Necessary and sufficient conditions for the well 1/(1 + r)³ to bind

In the continuum in three dimensions, H = −∇² − g v(r) (ħ = 1, mass ½), with v(r) = 1/(1 + r)³. For angular momenta ℓ = 0, 1, 2, 3, 4, 6 and 10, bound the coupling at which the first bound state appears.

Bounds and their coefficients are rounded outwards (lower bounds down, sufficient couplings up). The table of lower bounds and the errors come from the printed numbers.

With t = ln r and λ = ℓ + ½, a sector binds exactly when some w(t), which stands for √r times the radial function, has ∫(w′² + λ²w²) dt < g∫q w² dt, where q = r²v. Hölder's inequality and the sharp Sobolev inequality on the line then require g^p I(p) ≥ C(2λ)^(2p−1), with I(p) = ∫q^p dt and C = p^p Γ(p)²/((p − 1)^(p−1) Γ(2p)) (Glaser–Martin–Grosse–Thirring). p = 1 is Bargmann's condition.

I(1) = ∫ r/(1 + r)³ dr = 1/2 = 0.5, so g ≥ 4λ
I(5/4) = ∫ r^(3/2)/(1 + r)^(15/4) dr ≈ 0.272422, so g ≥ 7.2974λ^(6/5)
I(3/2) = ∫ r²/(1 + r)^(9/2) dr = 16/105 ≈ 0.152381, so g ≥ 8.9514λ^(4/3)
I(2) = ∫ r³/(1 + r)⁶ dr = 1/20 = 0.05, so g ≥ 10.327λ^(3/2)
I(3) = ∫ r⁵/(1 + r)⁹ dr = 1/168 ≈ 0.00595238, so g ≥ 10.654λ^(5/3)
I(4) = ∫ r⁷/(1 + r)¹² dr = 1/1320 ≈ 0.000757576, so g ≥ 10.342λ^(7/4)
I(6) = ∫ r¹¹/(1 + r)¹⁸ dr = 1/74256 ≈ 0.0000134669, so g ≥ 9.6728λ^(11/6)
p → ∞ is Hardy's bound. q peaks at r ≈ 2.00, where dq/dr = −r(r − 2)/(1 + r)⁴ vanishes, and q ≤ 4/27 gives g ≥ 27λ²/4.

The resulting lower bounds on g are:
ℓ | p = 1 | 5/4 | 3/2 | 2 | 3 | 4 | 6 | ∞
0 | 2.00 | 3.17 | 3.55 | 3.651 | 3.35 | 3.07 | 2.71 | 1.68
1 | 6.00 | 11.8 | 15.3 | 18.9 | 20.94 | 21.026 | 20.34 | 15.1
2 | 10.0 | 21.9 | 30.3 | 40.8 | 49.0 | 51.40 | 51.89 | 42.1
3 | 14.0 | 32.8 | 47.5 | 67.6 | 85.9 | 92.6 | 96.16 | 82.6
4 | 18.0 | 44.3 | 66.5 | 98.5 | 130 | 143 | 152.4 | 136
6 | 26.0 | 68.9 | 108 | 171 | 241 | 273 | 299 | 285
10 | 42.0 | 122 | 205 | 351 | 536 | 633 | 720 | 744

As v never rises, the s wave also needs √g ∫√v dr ≥ π/2 (Calogero–Cohn), and ∫√v dr = 2 gives g ≥ 0.61.

Any trial w gives a sufficient coupling, the left side's integral over the right's. Calogero's has a kink at r = R, and the Sobolev optimizers are smooth.
ℓ = 0: √min(r/R, R/r) with R = 2.2 gives 1/0.21620, or 4.63. sech(ln(r/2.3)/2) gives (4/3)/0.362290, or 3.6803.
ℓ = 1: min(r/R, R/r)^(3/2) with R = 2 gives 3/0.092797, or 32.4. sech³(ln(r/2.2)/2) gives (192/35)/0.2594824, or 21.141.
ℓ = 2: min(r/R, R/r)^(5/2) with R = 2 gives 5/0.057807, or 86.5. sech⁵(ln(r/2.1)/2) gives (2560/231)/0.212765, or 52.087.
ℓ = 3: min(r/R, R/r)^(7/2) with R = 2 gives 7/0.041778, or 167.6. sech⁵(7 ln(r/2.1)/10) gives (512/33)/0.160638, or 96.59.
ℓ = 4: min(r/R, R/r)^(9/2) with R = 2 gives 9/0.032658, or 276. sech⁸(9 ln(r/2.1)/16) gives (294912/12155)/0.157212, or 154.331.
ℓ = 6: min(r/R, R/r)^(13/2) with R = 2 gives 13/0.022703, or 573. sech⁸(13 ln(r/2)/16) gives (32768/935)/0.112382, or 311.9.
ℓ = 10: min(r/R, R/r)^(21/2) with R = 2 gives 21/0.014088, or 1491. sech⁸(21 ln(r/2)/16) gives (688128/12155)/0.0709427, or 799.

A validated node count gives the true thresholds, and relative errors are measured from the middle of its interval. The table has them for the better upper bound and for the best finite p above. Its last columns share out the latter's loss, unless that is negligible, between the two inequalities, in the true state (uncertified).
ℓ | between | upper bound's error | p | its error | Hölder's share | Sobolev's
0 | 3.67049 and 3.67050 | 0.27% | 2 | 0.53% | 69% | 31%
1 | 21.0914 and 21.0915 | 0.23% | 4 | 0.31% | 60% | 40%
2 | 51.9970 and 51.9971 | 0.17% | 6 | 0.21% | 56% | 44%
3 | 96.398 and 96.399 | 0.20% | 6 | 0.25% | 55% | 45%
4 | 154.2980 and 154.2981 | 0.021% | 6 | 1.2% | 53% | 47%
6 | 310.59 and 310.60 | 0.42% | 6 | 3.7% | 53% | 47%
10 | 785.1 and 785.2 | 1.8% | 6 | 8.3% | 53% | 47%